The hyperfine ground state of an organic triplet with 17 nuclei

A spin 1, S₁, has H = Σ A S₁·I (model values, MHz) with 2 × ¹H (I = 1/2, A = 50), 4 × ¹⁴N (I = 1, A = 20), 2 × ¹H (I = 1/2, A = 8), 2 × ¹H (I = 1/2, A = 2), 4 × ¹H (I = 1/2, A = 1), 2 × ¹H (I = 1/2, A = −4) and 1 × ¹H (I = 1/2, A = −15). Bound the lowest energy E₀.

Bounds are rounded outwards (lower ones down, upper ones up), term by term in the sums for δ. Errors come from the printed bounds.

E₀ is at least the sum of the minima of H's parts, and for spins a ≤ b a dot product lies between −a(b+1) and ab. Nucleus by nucleus, E₀ ≥ −2×50×(1/2)×(1 + 1) − 4×20×1×(1 + 1) − 2×8×(1/2)×(1 + 1) − 2×2×(1/2)×(1 + 1) − 4×1×(1/2)×(1 + 1) − 2×4×1×(1/2) − 15×1×(1/2) = −295.5.

Call the groups' total spins S₂ to S₈. A star of bonds has no sign problem, so by Perron–Frobenius the ground state has each at its largest size, K = 2×1/2 = 1 for S₂, 4×1 = 4 for S₃, 2×1/2 = 1 for S₄, 2×1/2 = 1 for S₅, 4×1/2 = 2 for S₆, 2×1/2 = 1 for S₇ and 1/2 for S₈. Lieb–Mattis gives its total spin, S = |1 + 4 + 1 + 1 + 2 − 1 − 1/2 − 1| = 13/2. The collinear state gives E₀ ≤ −1×(50×1 + 20×4 + 8×1 + 2×1 + 1×2 + 4×1 + 15×1/2) = −153.5, and group by group E₀ ≥ −50×1×(1 + 1) − 20×1×(4 + 1) − 8×1×(1 + 1) − 2×1×(1 + 1) − 1×1×(2 + 1) − 4×1×1 − 15×1×(1/2) = −234.5.

Slice the couplings into nested layers, each with one coupling to a sum of spins S(…):
  30 S₁·S₂ ≥ −30×1×(1 + 1) = −60
  12 S₁·S(2,3) ≥ −12×1×(5 + 1) = −72
  6 S₁·S(2,3,4) ≥ −6×1×(6 + 1) = −42
  S₁·S(2,3,4,5) ≥ −1×1×(7 + 1) = −8
  S₁·S(2…6) ≥ −1×1×(9 + 1) = −10
  −4 S₁·S₇ ≥ −4×1×1 = −4
  −15 S₁·S₈ ≥ −15×1×(1/2) = −7.5
So E₀ ≥ −203.5.

The negative couplings give at least −11.5, and the positive ones can be treated better. Split S₁ into 2 spins 1/2, and minimize each alone. For spin 1/2 and A > 0 the ground state has every group up and the central spin down, mixed with single flip-flops. Its energy is −ΣAK/2 − δ, where the secular equation reads δ = Σ A²K/(2ΣAK + 2δ − A). Here 2ΣAK = 284 and A²K = 50²×1 = 2500, 20²×4 = 1600, 8²×1 = 64, 2²×1 = 4, 1²×2 = 2. The right side falls with δ, so upper and lower bounds alternate, starting from half the largest A:
  δ ≤ 25 gives δ ≥ 2500/284 + 1600/314 + 64/326 + 4/332 + 2/333 ≥ 8.8 + 5.09 + 0.19 + 0.01 + 0.006 = 14.096
  δ ≥ 14.096 gives δ ≤ 2500/262.192 + 1600/292.192 + 64/304.192 + 4/310.192 + 2/311.192 ≤ 9.54 + 5.48 + 0.22 + 0.02 + 0.007 = 15.267
  δ ≤ 15.267 gives δ ≥ 2500/264.534 + 1600/294.534 + 64/306.534 + 4/312.534 + 2/313.534 ≥ 9.45 + 5.432 + 0.208 + 0.012 + 0.006 = 15.108
  δ ≥ 15.108 gives δ ≤ 2500/264.216 + 1600/294.216 + 64/306.216 + 4/312.216 + 2/313.216 ≤ 9.462 + 5.439 + 0.21 + 0.013 + 0.007 = 15.131
So E₀ ≥ −11.5 − 2×(284/4 + 15.131) = −183.762.

From above, couple spins of sizes a and b to c (a ⊗ b → c), step by step. In a coupled state Sᵢ acts as gᵢS(X) (projection theorem), with g = 1 at first. Joining X to Y adds the energy G times the product S(X)·S(Y), where G = Σ A gᵢgⱼ over the bonds between them:
  Align S(1,8) to 3/2: g = 1/3 for spin 1/2 and 2/3 for spin 1, inner bonds −15×0.5 = −7.5.
  Align S(2,3) to 5: g = 1/5 for spin 1 and 4/5 for spin 4.
  Align S(5,6) to 3: g = 1/3 for spin 1 and 2/3 for spin 2.
  S(1,8) with S(2,3), 3/2 ⊗ 5 → 7/2: product (15.75 − 3.75 − 30)/2 = −9, G = 50×(1/5)×(2/3) + 20×(2/3)×(4/5) = 52/3, energy −156; g scales by (3.75 − 9)/15.75 = −1/3 and 4/3.
  S(1,2,3,8) with S₄, 7/2 ⊗ 1 → 9/2: product (24.75 − 15.75 − 2)/2 = 3.5, G = 8×(−2/9) = −16/9, energy −56/9; g scales by (15.75 + 3.5)/24.75 = 7/9 and 2/9.
  S(1,2,3,4,8) with S₇, 9/2 ⊗ 1 → 7/2: product (15.75 − 24.75 − 2)/2 = −5.5, G = −4×(−14/81) = 56/81, energy −308/81; g scales by (24.75 − 5.5)/15.75 = 11/9 and −2/9.
  S(1,2,3,4,7,8) with S(5,6), 7/2 ⊗ 3 → 13/2: product (48.75 − 15.75 − 12)/2 = 10.5, G = 2×(−154/729)×(1/3) + 1×(−154/729)×(2/3) = −616/2187, energy −2156/729.
So E₀ ≤ −7.5 − 156 − 56/9 − 308/81 − 2156/729 < −176.48, with S = 13/2.

Diagonalizing 496 states certifies −182.02 ≤ E₀ ≤ −182.01 MHz. Measured from the upper end, and relative to the 28.51 that it gains below the collinear state, the errors are 398% for nuclei, 184% for groups, 75% for layers, 6.1% for δ and 19% for the coupled state. At total Sᶻ = 13/2, ⟨Sᶻ⟩ ≈ −0.763 for S₁, 0.835 for S₂, 3.717 for S₃, 0.966 for S₄, 0.993 for S₅, 1.995 for S₆, −0.836 for S₇ and −0.406 for S₈, which add up to it apart from rounding.